Adsorption–desorption dynamics of a lattice gas with excluded distances

Each site of an infinite chain is empty (0) or holds a particle (1). There may be no pair of particles at distance 2. A configuration's weight has a factor 4 for each particle and 2 for each pair of particles at distance 1. A particle leaves at rate 1, and an empty site fills at the rate new weight/old weight. Bound the generator's gap Δ in equilibrium.

All bounds are rounded outwards (lower ones down, upper ones up). The percentage width comes from the printed bounds, as does the factor after “at least”, which is rounded down.

Minus the generator is H = Σhᵢ, where hᵢ flips site i (the dot), and is a projector times the sum g of its two rates:
context | 0 → 1 | 1 → 0 | g
00·00 | 4 | 1 | 5
00·10 01·00 | 8 | 1 | 9
Elsewhere its value is forced.
The moves connect all fillings of 3 or more sites, so only constants are invariant.

Path coupling gives Δ ≥ κ if a one-site difference between two copies always heals faster, by κ, than it spreads. It spreads to a neighbour at the difference of that neighbour's two flip rates. The worst contexts, one for each net rate:
context | healing rate | spreading rates at offsets −2,−1,1,2 | net
0000·1001 | 9 | 4, 0, 0, 0 | 5
0001·0001 | 9 | 8, 0, 0, 0 | 1
0000·0011 | 5 | 4, 4, 0, 0 | −3
0000·0001 | 5 | 4, 4, 4, 0 | −7
0000·0000 | 5 | 4, 4, 4, 4 | −11
So it fails.

On 2 free sites (in parentheses) between fixed ones, the nonzero blocks of H are
00(00,01,10,11)00: [[8,−4,−4,0], [−1,9,0,−8], [−1,0,9,−8], [0,−1,−1,2]], characteristic polynomial x(x − 9)(x² − 19x + 82), eigenvalues 0, (19 − √33)/2, 9, (19 + √33)/2
00(00,10)01 (and 1 more with this spectrum): [[4,−4], [−1,1]], eigenvalues 0, 5
00(00,01)10 (and 3 more with this spectrum): [[8,−8], [−1,1]], eigenvalues 0, 9

On 3 free sites, the nonzero blocks of H are
00(000,001,010,011,100,110)00: [[12,−4,−4,0,−4,0], [−1,9,0,−8,0,0], [−1,0,17,−8,0,−8], [0,−1,−1,2,0,0], [−1,0,0,0,9,−8], [0,0,−1,0,−1,2]], characteristic polynomial x(x − 1)(x − 10)(x − 13)(x² − 27x + 154), eigenvalues 0, 1, (27 − √113)/2, 10, 13, …
00(000,010,100,110)01 (and 1 more with this spectrum): [[8,−4,−4,0], [−1,9,0,−8], [−1,0,9,−8], [0,−1,−1,2]], characteristic polynomial x(x − 9)(x² − 19x + 82), eigenvalues 0, (19 − √33)/2, 9, (19 + √33)/2
00(000,001,100)10 (and 1 more with this spectrum): [[12,−8,−4], [−1,1,0], [−1,0,1]], eigenvalues 0, 1, 13
00(000,100)11 (and 2 more with this spectrum): [[4,−4], [−1,1]], eigenvalues 0, 5
01(000,100)01 (and 3 more with this spectrum): [[8,−8], [−1,1]], eigenvalues 0, 9
01(000,001,100)10: [[16,−8,−8], [−1,1,0], [−1,0,1]], eigenvalues 0, 1, 17

The transfer matrix on 00, 01, 10, 11 is [[1,4,0,0], [0,0,1,8], [1,0,0,0], [0,0,1,0]]. From (x + 2)(x³ − 3x² + 6x − 16) = 0 its top eigenvalue is 2.859, with left vector (1, 1.399, 1.859, 3.915) and right (1, 0.4647, 0.3498, 0.1224). Unrounded, these give P(000) = 0.126, P(001) = 0.234, P(010) = 0.062, P(011) = 0.172, P(100) = 0.234, P(110) = 0.172.

Upper bounds. A test function Σₓe^(ikx)uₓ gives Δ ≤ f/S, its Dirichlet form over its variance, per site. Below, [w] is 1 where the string w occurs and 0 elsewhere. For u = [0] at k = π/2, f sums probability × rate × |change|² over one direction of each move that contributes: (1→0) 0.406 × 1 × 1. S is the Fourier sum of the covariances at all distances, and both come from unrounded values. The best few distinct bounds from each length of string, with k the best multiple of π/2 or π/3 for each u:
u | mean | covariance at distance 0, 1, … | k | S | f | Δ ≤
[0] | 0.594 | 0.241, 0.00728, −0.165 | π/2 | 1.26 | 0.406 | 0.323
[00] | 0.360 | 0.230, −0.00360, −0.0854 | π/2 | 0.876 | 0.468 | 0.535
[01] | 0.234 | 0.179, −0.0547, −0.0547 | π/2 | 0.666 | 0.406 | 0.610
[001] | 0.234 | 0.179, −0.0547, −0.0547 | π/2 | 0.666 | 0.406 | 0.610
[011] | 0.172 | 0.143, −0.0297, −0.0297 | π/2 | 0.4560 | 0.3447 | 0.756
[1001] | 0.152 | 0.129, −0.0231, −0.0231, 0.00290 | π/2 | 0.4318 | 0.3042 | 0.705
Optimizing u on 3, 4, 5, 7, 9 sites (2, 3, 6, 15, 40 parameters, 0.05 s) gives Δ ≤ 0.323, 0.321, 0.210, 0.210, 0.209 at k = π/2.

Lower bounds. Let εₘ be the least nonzero level of m consecutive terms with the worst fixed boundary. Terms more than 2 apart commute, so their products are ≥ 0, and ‖h‖ ≤ 9. Squaring the block and adding its translates, as Knabe did, then gives Δ ≥ (mεₘ − 2² × 9)/(m − 2), which no length below makes positive. More flexibly, a semidefinite program makes Σᵢⱼhᵢhⱼ/(m − |i − j|) − γΣhᵢ/m + Y⊗1 − 1⊗Y ≥ 0 on the block, where Y acts on the excited states of m − 1 terms, within each class of strings that they connect. Over all translates Y cancels and only distant products are missing, so H² ≥ γH and Δ ≥ γ.
m | largest matrix | εₘ ≥ | that boundary | unknowns in Y | γ | seconds
3 | 6 | 1 | 00…00 | 12 | fails (≈ −6.6) | 0.02
4 | 9 | 0.8465 | 00…00 | 43 | fails (≈ −6.3) | 0.02
5 | 15 | 0.6732 | 00…00 | 130 | fails (≈ −0.77) | 0.04
6 | 25 | 0.6556 | 00…00 | 371 | fails (≈ −0.73) | 0.07
7 | 40 | 0.5604 | 00…00 | 1020 | 0.180 | 0.4
8 | 64 | 0.5147 | 00…00 | 2754 | 0.193 | 4
9 | 104 | 0.4520 | 00…00 | – | not run | 0.02

What mattered at m = 7. Each version of that inequality is limited by a worst block state (uncertified), whose products at distance 0, 1, … add up to about the best γ, in units of its energy. With Y = 0 it has 20, ≈0, 30, <1, 30, ≈0, 20% of its energy on successive terms, whereas Y forces equal shares.
version | % of its energy in the leading contexts | products by distance | γ
Y = 0 | 00·10: 46, 01·00: 46, 00·00: 8 | 8.667, −0.072, −11.768, 0.052, 0.931, ≈0, ≈0 | none
no products beyond distance 2 | 00·10: 44, 01·00: 44, 00·00: 12 | 8.502, −0.026, −11.317 | none
full | 00·10: 41, 01·00: 41, 00·00: 18 | 8.268, −0.083, −9.195, 0.042, 1.147, 0.001, 0.001 | 0.180

So 0.193 ≤ Δ ≤ 0.209, a width of 7.7% of the upper bound. The level ε₉ exceeds Δ by a factor of at least 2.1.